Energy bounds for the spin-1 XXZ chain with bonds from the substitution A → AB, B → AAB

An infinite chain has spins Sₙ of length 1 (ħ = 1). A bond of type A adds 0.5 (SˣₙSˣₙ₊₁ + SʸₙSʸₙ₊₁) + SᶻₙSᶻₙ₊₁ to H, and one of type B adds SˣₙSˣₙ₊₁ + SʸₙSʸₙ₊₁ + 2 SᶻₙSᶻₙ₊₁. Each site adds 0.5 (Sᶻₙ)². The letters are those of the infinite word that A → AB, B → AAB generates. Bound the ground-state energy per site, e.

Bounds are rounded outwards (lower ones down, upper ones up). Gaps come from the printed bounds.

The word begins ABAABABABAABABAABABAABAB. The letter counts transform by [[1, 2], [1, 1]], with leading eigenvalue 1 + √2, so A and B have frequencies 2 − √2 and −1 + √2. Counting longer words in the substituted ones gives theirs likewise. Share each term equally among the windows of three spins that hold it. H is the sum of the windows' operators, so e is at least the mean of their lowest levels.

bonds | frequency | operator | lowest level
AA | 3 − 2√2 | 0.25 (Sˣ₁Sˣ₂ + Sʸ₁Sʸ₂) + 0.5 Sᶻ₁Sᶻ₂ + 0.25 (Sˣ₂Sˣ₃ + Sʸ₂Sʸ₃) + 0.5 Sᶻ₂Sᶻ₃ + (1/6) (Sᶻ₁)² + (1/6) (Sᶻ₂)² + (1/6) (Sᶻ₃)² | −0.6899
AB | −1 + √2 | 0.25 (Sˣ₁Sˣ₂ + Sʸ₁Sʸ₂) + 0.5 Sᶻ₁Sᶻ₂ + 0.5 (Sˣ₂Sˣ₃ + Sʸ₂Sʸ₃) + Sᶻ₂Sᶻ₃ + (1/6) (Sᶻ₁)² + (1/6) (Sᶻ₂)² + (1/6) (Sᶻ₃)² | −1.2744
BA | −1 + √2 | 0.5 (Sˣ₁Sˣ₂ + Sʸ₁Sʸ₂) + Sᶻ₁Sᶻ₂ + 0.25 (Sˣ₂Sˣ₃ + Sʸ₂Sʸ₃) + 0.5 Sᶻ₂Sᶻ₃ + (1/6) (Sᶻ₁)² + (1/6) (Sᶻ₂)² + (1/6) (Sᶻ₃)² | −1.2744

So e ≥ −1.1742.

On four spins equal shares give −1.1961. Shares may depend on the word, if they still add up along the chain. These optimized and rounded ones do better:

bonds | frequency | operator | lowest level
AAB | 3 − 2√2 | 0.5 (Sˣ₂Sˣ₃ + Sʸ₂Sʸ₃) + Sᶻ₂Sᶻ₃ + 0.5 (Sˣ₃Sˣ₄ + Sʸ₃Sʸ₄) + Sᶻ₃Sᶻ₄ + 0.25 (Sᶻ₂)² + 0.5 (Sᶻ₄)² | −1.5787
ABA | −1 + √2 | 0 | 0
BAA | 3 − 2√2 | 0.5 (Sˣ₁Sˣ₂ + Sʸ₁Sʸ₂) + Sᶻ₁Sᶻ₂ + 0.5 (Sˣ₂Sˣ₃ + Sʸ₂Sʸ₃) + Sᶻ₂Sᶻ₃ + 0.5 (Sᶻ₁)² + 0.25 (Sᶻ₃)² | −1.5787
BAB | −4 + 3√2 | 0.5 (Sˣ₁Sˣ₂ + Sʸ₁Sʸ₂) + Sᶻ₁Sᶻ₂ + 0.5 (Sˣ₂Sˣ₃ + Sʸ₂Sʸ₃) + Sᶻ₂Sᶻ₃ + 0.5 (Sˣ₃Sˣ₄ + Sʸ₃Sʸ₄) + Sᶻ₃Sᶻ₄ + 0.5 (Sᶻ₁)² + 0.5 (Sᶻ₄)² | −2.5239

So e ≥ −1.1542.

From above, cut the chain into blocks in symmetrized ground states, so that cut bonds average to zero. For example, open blocks have ground energies −0.707 for A, −2.000 for B, −3.029 for AAB, −2.742 for ABA and −4.297 for BAB. Optimized cuts give e ≤ −0.828 for blocks of up to 2 spins, −0.899 for 4, −0.965 for 6, −0.996 for 8 and −1.021 for 10. With up to six, the main blocks are ABABA (43% of the spins), BABAB (42%) and BABA (15%). After 8 substitutions A and B become blocks of 985 and 1393 spins that tile the chain with the frequencies of A and B. On them, matrix-product states of bond dimension 16 have energies of at most −1083.98 and −1533.84, so the mean energy over the mean length gives e ≤ −1.100.

In the optimized lower bounds below, each window may pass to the next any operator on their common spins, which can beat the shares printed above. A gap is the distance to −1.100, as a fraction of that bound's depth below the infinite-temperature energy of 1/3.

spins | words | equal shares | gap | optimized | gap | time
3 | 3 | −1.1742 | 5.2% | −1.166 | 4.6% | 0.4 s
4 | 4 | −1.1961 | 6.7% | −1.148 | 3.3% | 1 s
5 | 5 | −1.146 | 3.2% | −1.116 | 1.1% | 8 s

Hence −1.116 ≤ e ≤ −1.100. The lower bound comes from the optimized windows of five spins in this table, by a separate certificate that is not printed.